Closed-form bounds for a benzenoid C₃₁H₁₇ radical of eight rings in the Hubbard model

The molecule is C₃₁H₁₇, with the SMILES [CH]1c2ccccc2-c2c3ccccc3c3c4cccc5cccc(c6ccc1c2c63)c54. Its 31 carbons, numbered in that order, have one π orbital each, and the 38 bonds are 1–2–…–30, 1–28, 2–7, 8–29, 9–14, 15–30, 16–31, 20–31, 24–31 and 25–30. The Hamiltonian is H = −t Σ hᵢⱼ + U Σ nᵢ↑nᵢ↓, where hᵢⱼ = Σσ (c†ᵢσ cⱼσ + h.c.) hops along a bond. Here t = 1 and U = 3, so energies are in units of t.

We bracket E₀, the lowest energy of this finite lattice model with 31 π electrons, from the bond graph and its spectrum. Working figures are rounded, while bounds come from interval arithmetic.

Bounds are rounded outwards (lower ones down, upper ones up), and working figures to the nearest. Gaps and percentages come from the printed bounds.

The graph is bipartite, with the 16 atoms 1, 3, 5, 7, 9, 11, 13, 15, 17, 19, 21, 23, 25, 27, 29 and 31 on one sublattice and 15 on the other, so by Lieb's theorem the ground state has spin 1/2. Its adjacency matrix A has one zero eigenvalue, and the others are ±x, where y = x² solves y¹⁵ − 38y¹⁴ + 644y¹³ − … − 5472 = 0. So x = 2.677423, 2.398838, 2.156466, 2.042850, 1.755154, 1.674304, 1.525015, 1.320780, 1.231609, 1 (four times), 0.740087 and 0.484581. Dropping the repulsion gives E₀ ≥ −2Σx ≥ −44.015.

Langer and Mattis's bound splits H − 23.25 by spin, into two copies of Tσ + 0.75Σsᵢ(nᵢσ − ½), where Tσ is one spin's hopping and sᵢ = 2nᵢ,−σ − 1 = ±1 is conserved. With s the diagonal matrix of those signs, each is at least −½tr√(A² + 0.5625 − 0.75(As + sA)). Changing sign on one sublattice reverses only the last term, so by concavity it can be dropped:
E₀ ≥ 23.25 − tr√(A² + 0.5625) ≈ 23.25 − 2(2.7805 + 2.5133 + 2.2832 + 2.1762 + 1.9087 + 1.8346 + 1.6995 + 1.5189 + 1.4420 + 4×1.2500 + 1.0537 + 0.8929) − 0.75 = −27.7070, and the certified bound is E₀ ≥ −27.707.

Counting closed walks avoids the eigenvalues. From tr A² = 76, Jensen's inequality gives E₀ ≥ 23.25 − 31√(76/31 + 0.5625) ≥ −30.570. The graph has 38 bonds, 59 two-bond paths, 95 three-bond paths, 14 three-armed stars and eight 6-cycles, so tr A⁴ = 2×38 + 4×59 = 312 and tr A⁶ = 2×38 + 12×59 + 6×95 + 12×14 + 12×8 = 1618. The Gauss rule with these moments of y = x² has nodes at the roots of 1948y² − 13223y + 12812, 1.1709 and 5.6171, with weights 22.0705 and 8.9295. It can only overestimate √(y + 0.5625), whose fourth derivative is negative, so E₀ ≥ −28.006, which recovers 90% of the 2.863 that Jensen lost.

For upper bounds, let the two spins fill the negative levels of −A with opposite staggered potentials ±Δ. At Δ = 0.8, with ω = √(x² + Δ²), each eigenvalue ±x contributes −x²/ω to the hopping energy and Δ/ω to the total staggered moment.

x | eigenvalues | ω | x²/ω | Δ/ω
2.677423 | 2 | 2.79439 | 2.56535 | 0.28629
2.398838 | 2 | 2.52872 | 2.27563 | 0.31637
2.156466 | 2 | 2.30008 | 2.02182 | 0.34781
2.042850 | 2 | 2.19391 | 1.90219 | 0.36465
1.755154 | 2 | 1.92888 | 1.59707 | 0.41475
1.674304 | 2 | 1.85561 | 1.51071 | 0.43113
1.525015 | 2 | 1.72211 | 1.35048 | 0.46455
1.320780 | 2 | 1.54417 | 1.12971 | 0.51808
1.231609 | 2 | 1.46863 | 1.03284 | 0.54473
1.000000 | 8 | 1.28062 | 0.78087 | 0.62470
0.740087 | 2 | 1.08983 | 0.50258 | 0.73406
0.484581 | 2 | 0.93532 | 0.25106 | 0.85532
0.000000 | 1 | 0.80000 | 0.00000 | 1.00000

The hopping energy is −38.52584, and the moment per atom is m = 0.533970. Each atom's double occupancy is (1 − mᵢ²)/4, and uneven moments only lower the total, so this spin-density wave's repulsion is at most 23.25(1 − m²) ≈ 16.62087, and E₀ ≤ −21.904. A self-consistent unrestricted determinant reaches −21.957, with |n↑ − n↓| = 0.63 (1), 0.60 (19, 21, 27), 0.59 (3, 17, 23, 26), 0.58 (6, 10, 13), 0.57 (4, 5), 0.56 (11, 12, 18, 22), 0.50 (15), 0.49 (8), 0.48 (25), 0.47 (7, 9, 16, 24) and 0.46 (2, 14, 20, 28, 29, 30, 31) on the atoms in brackets.

A product of singlets puts the six-electron ground state on the hexagons {2, 3, 4, 5, 6, 7}, {9, 10, 11, 12, 13, 14}, {16, 17, 18, 19, 20, 31} and {25, 26, 27, 28, 29, 30} (at most −4.4333 each) and the two-electron one on 21–22 and 23–24 (1.5 − √6.25 = −1.0000 each), and leaves one electron on each of atoms 1, 8 and 15. The other 12 bonds average to zero, so E₀ ≤ −19.733.

With the unrestricted determinant, −27.707 ≤ E₀ ≤ −21.957, a gap of 26% of that state's binding energy from separate atoms. Redoing the closed-form constructions at other U gives:

U | E₀ ≥ | ≤ spin-density wave | ≤ product of singlets | gap to the best of these
0.5 | −40.460 | −40.143 | −32.631 | 0.79%
1 | −37.284 | −36.273 | −29.527 | 2.8%
2 | −31.943 | −28.591 | −24.109 | 12%
4 | −24.316 | −17.378 | −16.331 | 40%
8 | −15.860 | −9.267 | −9.136 | 71%
16 | −8.972 | −4.719 | −4.733 | 90%